Entropy of a four-state model with exclusions up to second neighbours on the square lattice

Each site of the infinite square lattice is in one of the states a, b, c, d. Nearest neighbours may not form the pairs bd, cc or dd, and diagonal neighbours may not form the pairs aa, bc, bd, cd or dd, in either order. All allowed configurations have weight 1. Bound κ = lim Z^(1/N), where Z sums these weights on a rectangle of N sites with free boundaries. The entropy per site is ln κ.

Bounds are rounded outwards (lower ones down, upper ones up), and the gaps between them come from the printed numbers.

Let λₙ and μₙ be the growth factors of Z per row on an open strip and on a cylinder, with rows of n sites. Building Z column by column instead uses a matrix S that is symmetric, because the weights are mirror symmetric. Rayleigh's principle for S, with half of a strip as trial vector, gives κ^(n−m) ≥ λₙ/λₘ for odd m < n, and tr Sⁿ gives κⁿ ≤ μₙ for even n (Calkin–Wilf).

Each growth factor is the top eigenvalue of a transfer matrix T. Rows equivalent under spatial symmetry form one class. Entry (i, j) sums the weights of all rows of class j that can follow one of class i. Rows that are forbidden, or that nothing can follow, are left out.

Strip of 1, on a, b, c, d: T = [1 1 1 1; 1 1 1 0; 1 1 0 1; 1 0 1 0] has the characteristic factor x⁴ − 2x³ − 4x² + x + 1, so λ₁ ≈ 3.1401.
Strip of 2, on aa, ab, ac, ad, bb, bc, cd: T = [0 0 0 0 1 2 2; 0 1 1 0 1 1 0; 0 1 0 1 0 1 1; 0 0 1 0 0 0 0; 1 2 0 0 1 0 0; 1 1 1 0 0 1 0; 1 0 1 0 0 0 0] maps (45, 43, 30, 8, 47, 42, 20) to (171, 162, 113, 30, 178, 160, 75), so 30/8 ≤ λ₂ ≤ 160/42. Numerically, λ₂ ≈ 3.7845. Closing it changes nothing, so μ₂ = λ₂.
Cylinder of 3, on aaa, aab, abb, abc, bbb, bbc: T = [0 0 0 0 1 3; 0 0 0 0 1 1; 0 0 1 0 1 0; 0 0 0 1 0 0; 1 3 3 0 1 0; 1 1 0 0 0 0] has the characteristic factor x⁵ − 2x⁴ − 10x³ + 12x² + 12x − 4, so μ₃ ≈ 3.6172.

Each eigenvalue lies between a Rayleigh quotient and the largest ratio (Tv)ᵢ/vᵢ of a positive vector (Collatz–Wielandt), and what follows uses those enclosures unrounded, or the exact values. The table takes the best m, and gives the least gap so far in ln κ over the entropy, Δ ≈ 0.43 per site. The time at n = 5 includes finding μ₅.
n | m | κ ≥ | κ ≤ | gap/Δ | time
2 | 1 | 1.2052 | 1.9454 | 111% | <0.01 s
3 | 1 | 1.3455 | – | 86% | <0.01 s
4 | 3 | 1.4877 | 1.6287 | 21% | <0.01 s
5 | 3 | 1.5029 | – | 19% | 0.01 s
6 | 5 | 1.5175 | 1.5709 | 8.0% | 0.05 s
7 | 5 | 1.5221 | – | 7.3% | 0.07 s
8 | 7 | 1.5253 | 1.5528 | 4.2% | 2 s
9 | 7 | 1.5279 | – | 3.8% | 2 s

The trial vector may also weight the states a, b, c, d along each side of the strip: (1, 1, 0, 0) lifts √(λ₃/λ₁) from 1.3455 to 1.5079, and (2, 3, 1, 1) lifts √(λ₅/λ₃) from 1.5029 to 1.5295.

Altogether 1.5295 ≤ κ ≤ 1.5528, so 0.424 ≤ ln κ ≤ 0.441. With activities exp(∓0.5) for state a, μ₈ gives κ ≤ 1.3675 and κ ≤ 1.8544. By convexity, with κ ≥ 1.5295, its share ρ of the sites obeys 0.22 ≤ ρ ≤ 0.39.